Charge transfer with four strictly correlated electrons on 9 sites of a square lattice

A finite lattice model has four electrons, at most two per site. The sites are A (1,0), B (0,1), C (1,1), D (3,0), E (4,0), F (3,1), G (4,1), H (3,2), J (4,2):

    A   D E
  B C   F G
        H J

The Coulomb pair energy 36/r is rounded to w = 36, 25, 18, 16, 13, 12, 11, 10, 9, 9 at squared distances r² = 1, 2, 4, 5, 8, 9, 10, 13, 16, 17. A pair on one site has w = 70. For 0 ≤ x ≤ 0.9 the mean occupations are ρ = A 0.9 − x, B 0.2, C 0.9 − x, D x, E 0.6, F x, G 0.6, H 0.2, J 0.6. A plan is a mixture of configurations (lists of occupied sites) with these means, and V(x) is the least mean repulsion of any plan.

The pair energies are
   A  B  C  D  E  F  G  H  J
A 70 25 36 18 12 16 11 13 10
B    70 36 11  9 12  9 11  9
C       70 16 11 18 12 16 11
D          70 36 36 25 18 16
E             70 25 36 16 18
F                70 36 36 25
G                   70 25 36
H                      70 36
J                         70

Lower bounds. For a potential u on the sites, let c be the least of repulsion minus summed u over the 414 configurations. Averaging over a plan gives V(x) ≥ c + Σ u_i ρ_i(x), a line of slope u_D + u_F − u_A − u_C. Each u below is optimal at the stated x, and a configuration that attains c is in brackets.
1. At x = 0, u = (5, 0, 19, 4, 8, 15, 26, 3, 6) has c = 94 − 34 = 60 (ABGH) and Σuρ = 46.2 − 5x, so V ≥ 106.2 − 5x.
2. At x = 0.9, u = (9, 0, 11, 59, 57, 77, 75, 47, 45) has c = 136 − 218 = −82 (AEFG) and Σuρ = 133.6 + 116x, so V ≥ 51.6 + 116x.
3. Lines 1 and 2 cross at x ≈ 0.45, where u = (11, 0, 13, 32, 35, 34, 45, 11, 15) has c = 99 − 88 = 11 (ABDG) and Σuρ = 80.8 + 42x, so V ≥ 91.8 + 42x.
4. Lines 1 and 3 cross at x ≈ 0.31, where u = (14, 0, 16, 16, 19, 24, 35, 11, 15) has c = 99 − 65 = 34 (ABDG) and Σuρ = 70.6 + 10x, so V ≥ 104.6 + 10x.
5. Lines 2 and 3 cross at x ≈ 0.54, where u = (9, 0, 11, 59, 57, 61, 67, 31, 37) has c = 136 − 194 = −58 (AEFG) and Σuρ = 120.8 + 100x, so V ≥ 62.8 + 100x.
6. Lines 1 and 4 cross at x ≈ 0.11, where u = (16, 0, 18, 16, 17, 26, 35, 11, 15) has c = 99 − 67 = 32 (ABDG) and Σuρ = 73 + 8x, so V ≥ 105 + 8x.
7. Lines 2 and 5 cross at x = 0.7, where u = (11, 0, 13, 61, 57, 71, 75, 41, 45) has c = 110 − 188 = −78 (ADGH) and Σuρ = 136 + 108x, so V ≥ 58 + 108x.
8. Lines 1 and 6 cross at x ≈ 0.09, where u = (5, 0, 18, 5, 9, 15, 27, 3, 7) has c = 94 − 35 = 59 (ABGH) and Σuρ = 47.1 − 3x, so V ≥ 106.1 − 3x.

Upper bounds. At both ends, and wherever the highest line changes, a plan attains it:
x = 0: 0.4 ACEJ + 0.2 ACGJ + 0.1 ABGH + 0.1 ACEG + 0.1 ACGH + 0.1 BCEG costs 0.4·98 + 0.2·116 + 0.1·94 + 0.1·118 + 0.1·113 + 0.1·113 = 106.2.
Lines 1 and 8, x = 0.1/2 = 0.05: 0.35 ACEJ + 0.2 ACGJ + 0.15 ABGH + 0.15 ACEG + 0.05 BCDG + 0.05 CEFJ + 0.05 CEGH costs 0.35·98 + 0.2·116 + 0.15·94 + 0.15·118 + 0.05·109 + 0.05·108 + 0.05·116 = 105.95.
Lines 8 and 6, x = 1.1/11 = 0.1: 0.3 ACEJ + 0.2 ABGH + 0.2 ACEG + 0.1 ACGJ + 0.1 CDGJ + 0.1 CEFJ costs 0.3·98 + 0.2·94 + 0.2·118 + 0.1·116 + 0.1·116 + 0.1·108 = 105.8.
Lines 6 and 4, x = 0.4/2 = 0.2: 0.2 ABGH + 0.2 ACEG + 0.2 ACEJ + 0.2 CDGJ + 0.1 AEFJ + 0.1 CEFJ costs 0.2·94 + 0.2·118 + 0.2·98 + 0.2·116 + 0.1·106 + 0.1·108 = 106.6.
Lines 4 and 3, x = 12.8/32 = 0.4: 0.3 CEFJ + 0.2 ABDG + 0.2 AEGH + 0.2 CDGJ + 0.1 AEFJ costs 0.3·108 + 0.2·99 + 0.2·113 + 0.2·116 + 0.1·106 = 108.6.
Lines 3 and 5, x = 29/58 = 0.5: 0.3 AEFJ + 0.2 BDGH + 0.2 CDGJ + 0.1 AEFG + 0.1 CDEG + 0.1 CEFJ costs 0.3·106 + 0.2·99 + 0.2·116 + 0.1·136 + 0.1·136 + 0.1·108 = 112.8.
Lines 5 and 7, x = 4.8/8 = 0.6: 0.2 AEFG + 0.2 BDGH + 0.2 CDGJ + 0.2 DEFJ + 0.1 AEFJ + 0.1 CEFJ costs 0.2·136 + 0.2·99 + 0.2·116 + 0.2·156 + 0.1·106 + 0.1·108 = 122.8.
Lines 7 and 2, x = 6.4/8 = 0.8: 0.3 DEFJ + 0.2 DFGJ + 0.1 AEFG + 0.1 BDFG + 0.1 BDGH + 0.1 CEFJ + 0.1 DEGH costs 0.3·156 + 0.2·174 + 0.1·136 + 0.1·129 + 0.1·99 + 0.1·108 + 0.1·156 = 144.4.
x = 0.9: 0.4 DEFJ + 0.2 BDFG + 0.2 DFGJ + 0.1 DEGH + 0.1 EFGH costs 0.4·156 + 0.2·129 + 0.2·174 + 0.1·156 + 0.1·174 = 156.
Mixing neighbouring plans attains it in between, so V is exact throughout. Its greatest sag below its end-to-end chord is 21.07, and relative to that the largest gap was 32% with 2 lines, 14% with 3, 12% with 4, 3.8% with 5 or 6 and 0.40% with 7.

At a kink two potentials are optimal, so their difference stops a combination of counts n from fluctuating:
x | slope | in every optimal plan
0.05 | −5 → −3 | n(DEGJ) − n(C) = 1
0.1 | −3 → 8 | 3n(ADF) − 8n(BC) = −5
0.2 | 8 → 10 | n(E) − n(ACF) = −1
0.4 | 10 → 42 | 16n(DE) + 10n(FG) − 3n(AC) = 23, and also n(AC) = 1
0.5 | 42 → 100 | 5n(DF) − 2n(H) − 22n(B) − 24n(AC) = −19, and also n(DF) = 1
0.6 | 100 → 108 | 4n(FH) + 3n(GJ) − n(BE) = 6, and also n(FGHJ) = 2
0.8 | 108 → 116 | 3n(FH) − n(ACD) = 2
For any bias b between 42 and 100, V(x) − bx is least at x = 0.5.